Umbrella motion of 3-bromoaniline

Let x measure the pyramidal distortion at N in 3-bromoaniline (SMILES Nc1cccc(Br)c1), as mass-weighted distance from planarity along a relaxed path, in units of 0.61 √u Å. In cm⁻¹, on the whole line,

H = −45.3 d²/dx² + V, V = −1199.3x² + 817.9x⁴.

V was fitted to MP2/def2-TZVP energies for |x| ≤ 1.0 (rms error 3 cm⁻¹); the rounded numbers define H. Bound the lowest even and odd levels, E₀ and E₁, and their difference δ. All claims are about this model, not about experiment.

Bounds, including derived ones and any figure marked "at most", are rounded outwards (lower ones down, upper ones up). Widths, ratios and the percentage come from the printed numbers.

V has minima of −439.6 at x = ±0.856, with harmonic quantum 659.3. A tangent to V as a function of x² is an oscillator that lies under it:

V ≈ −455.2 + 21.0068x² + 817.9(x² − 0.746)².

Dropping the last term gives E₀ ≥ −425, from −455.2 + √(45.3·21.0068). That falls short of the best upper bound below by 94% of the zero-point energy, 260.7. The tangent at x² = 0.82 gives E₁ ≥ −310, from −550.0 + 3√(45.3·142.056).

Bazley and Fox keep part of what was dropped: R² ≥ RPR for any projector P. For that take

V = −4326.691 + 2563.04x² + 817.9(x² − 2.3)².

Its oscillator has states |n⟩ at −4326.691 + 340.743(2n + 1), and R = x² − 2.3 has ⟨n|R|n⟩ = 0.06647(2n + 1) − 2.3 and ⟨n + 2|R|n⟩ = 0.06647√((n + 1)(n + 2)). The rest of V is 817.9R². With P on the first N states of a given parity, only finitely many levels move. For N = 1, R|0⟩ = −2.234|0⟩ + 0.09401|2⟩, so the even block is

[94.3, −171.7; −171.7, −2615.7],

with lowest eigenvalue at least −2627; the first unmoved even level is −1260. The smaller of the two bounds E₀, and is still below the tangent bound. Upper ends in the table are Ritz values in the same N + 1 states.

N | E₀ | E₁ | δ | width/final δ | time
1 | [−2627, −58] | [−1955, 18] | [−1897, 2645] | 72 | 7 ms
2 | [−1293, −145] | [−657, −94] | [−512, 1199] | 27 | 10 ms
4 | [−180.9, −178.8] | [−118.4, −115.9] | [60.4, 65.0] | 0.073 | 8 ms
6 | [−178.9028, −178.8982] | [−116.060, −116.049] | [62.838, 62.854] | 0.00025 | 8 ms
8 | [−178.898756, −178.898688] | [−116.05030, −116.05018] | [62.84838, 62.84858] | 3.2×10⁻⁶ | 10 ms
10 | [−178.89869476, −178.89869399] | [−116.0501978, −116.0501955] | [62.848496, 62.848500] | 6.4×10⁻⁸ | 10 ms

The two brackets separate at N = 4. At N = 4 the lower bound on E₀ is off by at most 2.1 and the upper one by at most 0.099. The last row also gives E₂ in [255.51326, 255.51328] and E₃ in [583.86657, 583.86660]. Since E₀ < V(0) = 0, the ground state of 3-bromoaniline dips at planarity; the higher eigenvalues of the last row's matrices show that exactly 2 levels lie below the barrier. E₃ − E₂ is 5.2 times δ. The semiclassical estimate 659.3·exp(−0.761)/√(eπ) = 105, with the barrier integral at the harmonic level, is 1.67 times δ.

With the same V and other masses, and R chosen afresh for each:

change | kinetic coefficient | N | E₀ | δ | lower end/62.848496
D for H on N | 25.8 | 10 | [−222.502, −222.501] | [19.797, 19.798] | 0.315
T for H on N | 18.9 | 10 | [−246.634, −246.633] | [8.8070, 8.8071] | 0.140

Gaps and ratios use the printed bounds unless stated. Intermediate decimals and uncertified values are each rounded from full precision. The final bounds are the row N = 10, and the worked block is the row N = 1.